Extended Bose–Hubbard model on the plaquette square lattice at filling 1

Each site of the infinite plaquette square lattice (disjoint 2×2 plaquettes, joined by link bonds) holds any number of bosons, n = b†b. A site has 2 plaquette bonds and 2 link bonds.
H = −Σ_plaquette K_ij − ½ Σ_link K_ij + 3 Σ_plaquette n_i n_j + (3/2) Σ_link n_i n_j + Σ u_i, with K_ij = b_i†b_j + h.c. and u = 15n(n − 1).
Bound e, the lowest energy per site at mean density ⟨n⟩ = 1.

Bounds and percentage ranges are rounded outwards (lower ends down, upper ends up). Gaps and other percentages come from the printed numbers.

Anderson's bound writes H as a sum of overlapping cluster Hamiltonians h, each at least its lowest level. A chemical potential handles the density: replacing u by v = u − 10.5n shifts e by −10.5. Each h conserves N = Σ n, so small N can be diagonalized (levels at or near the minimum are rounded down, to certified floors). For the tail of large N, h is bounded by a sum of one-site floors, since ±K_ij ≤ n_i + n_j, and n_i n_j ≥ 0.
A plaquette bond has h = −K₁₂ + 3n₁n₂ + (1/3)(v₁ + v₂). On |1, 1⟩, |2, 0⟩ (symmetrized) it is [−4, −2; −2, 3]. For N = 0…2 the lowest levels are 0, −4.5, −4.5312. For whole n the floor is 5n² − 9.5n ≥ 5n − 9.5 on each end, so h ≥ 5N − 19, which is at least −4 from N = 3 on.
A link bond has 1/2 times the h of a plaquette bond.
So e ≥ 10.5 − 4.5312 − 2.2656 ≥ 3.703.

For the star of bonds around a site, let h be 0.85u − 16.38n at the centre, plus the mean of 0.12u − 4.17n − K + 3n n_centre over its 2 plaquette neighbours, plus the mean of 0.03u − 1.5n − 0.5K + 1.5n n_centre over its 2 link neighbours. For N = 0…7 the lowest levels are 0, −16.423, −17.154, −17.74, −17.7794, −17.779, −17.394, −16.937, and none is below −16.165 from there to N = 20. For whole n the floor is 12.75n² − 30.63n ≥ 2n − 19.88 on the centre, 0.9n² − 3.485n ≥ 2n − 8.355 on each of 2 tips and 0.225n² − 1.225n ≥ 2n − 11.55 on each of 2 tips, so h ≥ 2N − 59.69, which is at least −17.69 from N = 21 on. The stars add up to H with u replaced by u − 22.05n, so e ≥ 22.05 − 17.7794 ≥ 4.270.

Trial states bound e from above. The best Gutzwiller product of one-site states that was found has n = 1. On-site energy 0, neighbours' interaction 4.5 and hopping 0 give e ≤ 4.500. Products of clusters of 2 sites, holding 1/2 of the plaquette bonds, give 4.427. Those of 4 sites, holding all the plaquette bonds, give 4.351. A pair gas starts from n = 1 everywhere, with energy 4.5. Exciting a bond to (|2, 0⟩ + |0, 2⟩)/√2 costs Δ = 27 and 57/2, with matrix element τ = 2 and 1 on plaquette and link bonds. Let ψ be the square root of a distribution that excites disjoint bonds with weight y² each, y = 0.073 and 0.034. As ψ ≥ 0 and no off-diagonal element of H is positive, other hops can be dropped, and a bond that is excited with probability w adds at most w(Δ − 2τ/y). The monomer–dimer recursion gives w ≥ 0.005221 and 0.001128. With 1 and 1 bonds per site that adds at most −0.179, so e ≤ 4.321.

In the table, a cluster's bonds first have equal weights within a class, each with its share of its ends. Then each u, n, K_ij and n_i n_j gets its own weight. The chemical potential is optimized for every entry. Sectors up to the listed N are certified one by one, on symmetric states, which hold the lowest level by Perron–Frobenius. A double star is a bond and every bond that touches it. 'With all neighbours' adds every adjacent site, and all bonds among them. An asterisk means that the tail's floor is reached, so a higher N could do better. Gaps from the reweighted bounds to 4.321 are relative to T = 0.352, the size of the retained hopping energy in the pair gas.
clusters | sites | N ≤ | states in the largest sector | e ≥ (equal) | e ≥ (reweighted) | gap | seconds
bonds | 2, 2 | 24 | 13 | 3.703 | 3.703 | 176% | 0.1
4-rings | 4, 4, 4 | 8 | 45 | 4.122 | 4.138 | 52% | 0.1
stars | 5 | 19 | 2640 | 4.195 | 4.270* | 14% | 2
two 4-rings on one bond | 6, 6 | 17 | 13167 | 4.179 | 4.255* | 19% | 13
double stars | 8, 8 | 17 | 58773 | 4.214* | 4.283* | 11% | 61
bonds with all neighbours | 8, 8 | 14 | 58200 | 4.208* | 4.279* | 12% | 46

For the double stars, leaving the weights of n, of u or of the bonds unoptimized gives 4.237, 4.223 or 4.255. With all weights free, also making equivalent sites agree on every P(n) up to n = 4 gives 4.295. Thus 4.295 ≤ e ≤ 4.321, and the Gutzwiller bound is too high by 50% to 59% of T.

With the hopping scaled by s, using reweighted stars:
s | e ≥ | Gutzwiller e ≤ | its largest |⟨b⟩|
1/4 | 4.487 | 4.500 | 0
1/2 | 4.448 | 4.500 | 0
3/4 | 4.377 (limited by the tail) | 4.500 | 0
5/4 | 4.121 | 4.500 | 0
3/2 | 3.924 | 4.500 | 0
2 | 3.375 | 4.400 | 0.47
As e is concave in s, the true hopping energy at s = 1 is at least (3.924 − 4.321)/0.5 = −0.794 and at most (4.321 − 4.448)/0.5 = −0.254.